Intermediate Hamiltonians for the exponential well in two dimensions

In the continuum in two dimensions, H = −∇² + V(r) (ħ = 1, mass ½), with V(r) = −25e^(−r). Bound the lowest level E with |m| = 1 and with |m| = 2, by splitting off a solvable Coulomb Hamiltonian H₀ and projecting the rest on N functions. Errors, in brackets, are relative to the binding energy.

Bounds are rounded outwards (lower ones down, upper ones up), and the Sturmians' κ and Z in the safe direction. Errors come from the printed numbers.

Write H = H₀ + W with W > 0. By Cauchy–Schwarz, W ≥ Σ|i⟩(B⁻¹)ᵢⱼ⟨j| for any N functions, where Bᵢⱼ = ⟨i|1/W|j⟩. Bazley takes H₀'s lowest eigenstates, so the levels are bounded below by those of an N×N matrix, but capped at the first level of H₀ that is left out. Ritz's upper bound uses ⟨i|W|j⟩ in place of B⁻¹. Integrals and eigenvalues are enclosed in interval arithmetic, and errors are measured from the middle of a validated node count's interval. The tables give that matrix's lowest eigenvalue, the cap, and the resulting bounds.

For |m| = 1, −6.46940589 < E < −6.46940588, and the next level is between −1.480 and −1.479. The base potential −9.7/r leaves W = 9.7/r − 25e^(−r). H₀'s levels begin −9409/900, −3.7636 and −9409/4900, and its first two reduced radial functions are r^(3/2) e^(−97r/30) and (1 − 97r/75)r^(3/2) e^(−97r/50). In the first, ⟨1/W⟩ ≈ 0.631247, whose inverse 1.58417 replaces ⟨W⟩ ≈ 6.84340. For N = 2, with normalized functions, B ≈ [[0.631247, −0.278289], [−0.278289, 0.822175]] and B⁻¹ ≈ [[1.86202, 0.630254], [0.630254, 1.42961]].
N | matrix's lowest | cap | lower | Ritz | lower, next level
1 | −8.8703 | −3.7636 | −8.88 (37%) | −3.61 (44%) | −3.77 (155%)
2 | −8.655 | −9409/4900 | −8.66 (34%) | −5.29 (18%) | −2.28 (54%)
3 | −8.572 | −9409/8100 | −8.58 (33%) | −5.50 (15%) | −2.27 (53%)
4 | −8.534 | −0.777603 | −8.54 (32%) | −5.58 (14%) | −2.27 (53%)
6 | −8.501 | −0.418178 | −8.51 (32%) | −5.65 (13%) | −2.27 (53%)

The deeper base −38/r, tuned for N = 6, has the levels −1444/9, −57.76 and −1444/49. In its lowest state, ⟨1/W⟩ ≈ 0.00463945, whose inverse 215.543 replaces ⟨W⟩ ≈ 299.475. For N = 2, with normalized functions, B ≈ [[0.00463945, −0.00192357], [−0.00192357, 0.0156071]] and B⁻¹ ≈ [[227.150, 27.9962], [27.9962, 67.5239]].
N | matrix's lowest | cap | lower | Ritz | lower, next level
1 | 55.10 | −57.76 | −57.8 (793%) | 140 (2260%) | −57.8 (3810%)
2 | −1.695 | −1444/49 | −29.5 (356%) | 1.52 (123%) | −29.5 (1890%)
3 | −6.333 | −1444/81 | −17.9 (177%) | −6.18 (4.5%) | −17.9 (1110%)
4 | −6.47811 | −1444/121 | −11.94 (85%) | −6.4615 (0.12%) | −12.0 (711%)
6 | −6.47813 | −1444/225 | −6.4782 (0.14%) | −6.4617 (0.12%) | −6.42 (334%)
The cap sets the lower bound on E at N = 1, 2, 3 and 4.

Bound Coulomb states are not complete, but the Sturmians Sₙ, which are r^(3/2) e^(−κr) times Laguerre polynomials orthonormal in the weight 1/r, are. With a base −Z/r, they make H₀ + κ² diagonal, with entries 2κ(n + 1.5) − Z for n = 0, 1, …. Projecting W on Sₙ/r then proves E ≥ −κ² if that diagonal plus B⁻¹ is positive, and no omitted entry is negative. Any Z ≥ 9.2 keeps W positive, and Z is taken about as large as the omitted entries allow. The Ritz column uses its own κ, at which −κ² is its result. For N = 1, κ = 2.564 and Z = 12.8 give the entries −5.108 and 0.02, and B⁻¹ ≈ 5.11121 lifts the first to 0.0032. For N = 2, κ = 2.54406 and Z = 17.8 give the entries −10.16782, −5.0797 and 0.00842. Then B ≈ [[0.096911775, −0.012036481], [−0.012036481, 0.096081501]], and the sum [[0.3139295, 1.313087], [1.313087, 5.492626]] has determinant 0.00010.
N | κ | Z | lower | Sturmian Ritz | time
1 | 2.564 | 12.8 | −6.58 (1.7%) | −5.90 (8.8%) | 60 ms
2 | 2.54406 | 17.8 | −6.4723 (0.045%) | −6.35 (1.8%) | 0.1 s
3 | 2.54375 | 22 | −6.4707 (0.020%) | −6.4664 (0.046%) | 0.3 s
4 | 2.543568 | 27 | −6.46974 (0.0052%) | −6.4669 (0.039%) | 0.3 s
6 | 2.54350303 | 38 | −6.4694077 (0.000028%) | −6.46930 (0.0016%) | 0.6 s
From below, two Sturmians beat the best result with six bound states.

For |m| = 2, −2.6206924 < E < −2.6206923, and the next level is between −0.1104 and −0.1103. With the base −9.7/r, H₀'s levels begin −3.7636, −9409/4900 and −9409/8100, and its first two reduced radial functions are r^(5/2) e^(−97r/50) and (1 − 97r/175)r^(5/2) e^(−97r/70). In the first, ⟨1/W⟩ ≈ 1.113774, whose inverse 0.897848 replaces ⟨W⟩ ≈ 1.21165. For N = 2, with normalized functions, B ≈ [[1.113774, 0.2336730], [0.2336730, 0.6381030]] and B⁻¹ ≈ [[0.972571, −0.356155], [−0.356155, 1.69757]].
N | matrix's lowest | cap | lower | Ritz | lower, next level
1 | −2.866 | −9409/4900 | −2.87 (9.5%) | −2.551 (2.7%) | −1.93 (1650%)
2 | −2.840 | −9409/8100 | −2.84 (8.4%) | −2.569 (2.0%) | −1.17 (960%)
3 | −2.830 | −0.777603 | −2.83 (8.0%) | −2.571 (1.9%) | −0.778 (605%)
4 | −2.825 | −0.556746 | −2.83 (8.0%) | −2.572 (1.9%) | −0.557 (405%)
6 | −2.821 | −0.325571 | −2.83 (8.0%) | −2.572 (1.9%) | −0.326 (195%)

The deeper base −27/r, tuned for N = 6, has the levels −29.16, −729/49 and −9. In its lowest state, ⟨1/W⟩ ≈ 0.02931124, whose inverse 34.1166 replaces ⟨W⟩ ≈ 43.6243. For N = 2, with normalized functions, B ≈ [[0.02931124, −0.01099927], [−0.01099927, 0.06535693]] and B⁻¹ ≈ [[36.4165, 6.12872], [6.12872, 16.3320]].
N | matrix's lowest | cap | lower | Ritz | lower, next level
1 | 4.957 | −729/49 | −14.9 (469%) | 14.5 (653%) | −14.9 (13400%)
2 | −2.425 | −9 | −9.00 (243%) | −2.24 (15%) | −9.00 (8060%)
3 | −2.621640 | −729/121 | −6.03 (130%) | −2.6161 (0.18%) | −6.03 (5360%)
4 | −2.62183 | −729/169 | −4.32 (65%) | −2.6172 (0.13%) | −4.32 (3810%)
6 | −2.62199 | −729/289 | −2.6220 (0.050%) | −2.6186 (0.080%) | −2.53 (2190%)
The cap sets the lower bound on E at N = 1, 2, 3 and 4.

With Sturmians, the entries are 2κ(n + 2.5) − Z. For N = 1, κ = 1.644 and Z = 11.5 give the entries −3.28 and 0.008, and B⁻¹ ≈ 3.28342 lifts the first to 0.0034. For N = 2, κ = 1.6274 and Z = 14.6 give the entries −6.463, −3.2082 and 0.0466. Then B ≈ [[0.1515962, 0.02432814], [0.02432814, 0.1224706]], and the sum [[0.350681, −1.35350], [−1.35350, 5.22589]] has determinant 0.00066.
N | κ | Z | lower | Sturmian Ritz | time
1 | 1.644 | 11.5 | −2.703 (3.1%) | −2.13 (19%) | 60 ms
2 | 1.6274 | 14.6 | −2.649 (1.1%) | −2.576 (1.7%) | 0.2 s
3 | 1.6211 | 17.8 | −2.6280 (0.28%) | −2.576 (1.7%) | 0.3 s
4 | 1.61925 | 21 | −2.6220 (0.050%) | −2.600 (0.79%) | 0.4 s
6 | 1.618877 | 27 | −2.620763 (0.0027%) | −2.62002 (0.026%) | 0.6 s
From below, six Sturmians beat the best result with six bound states.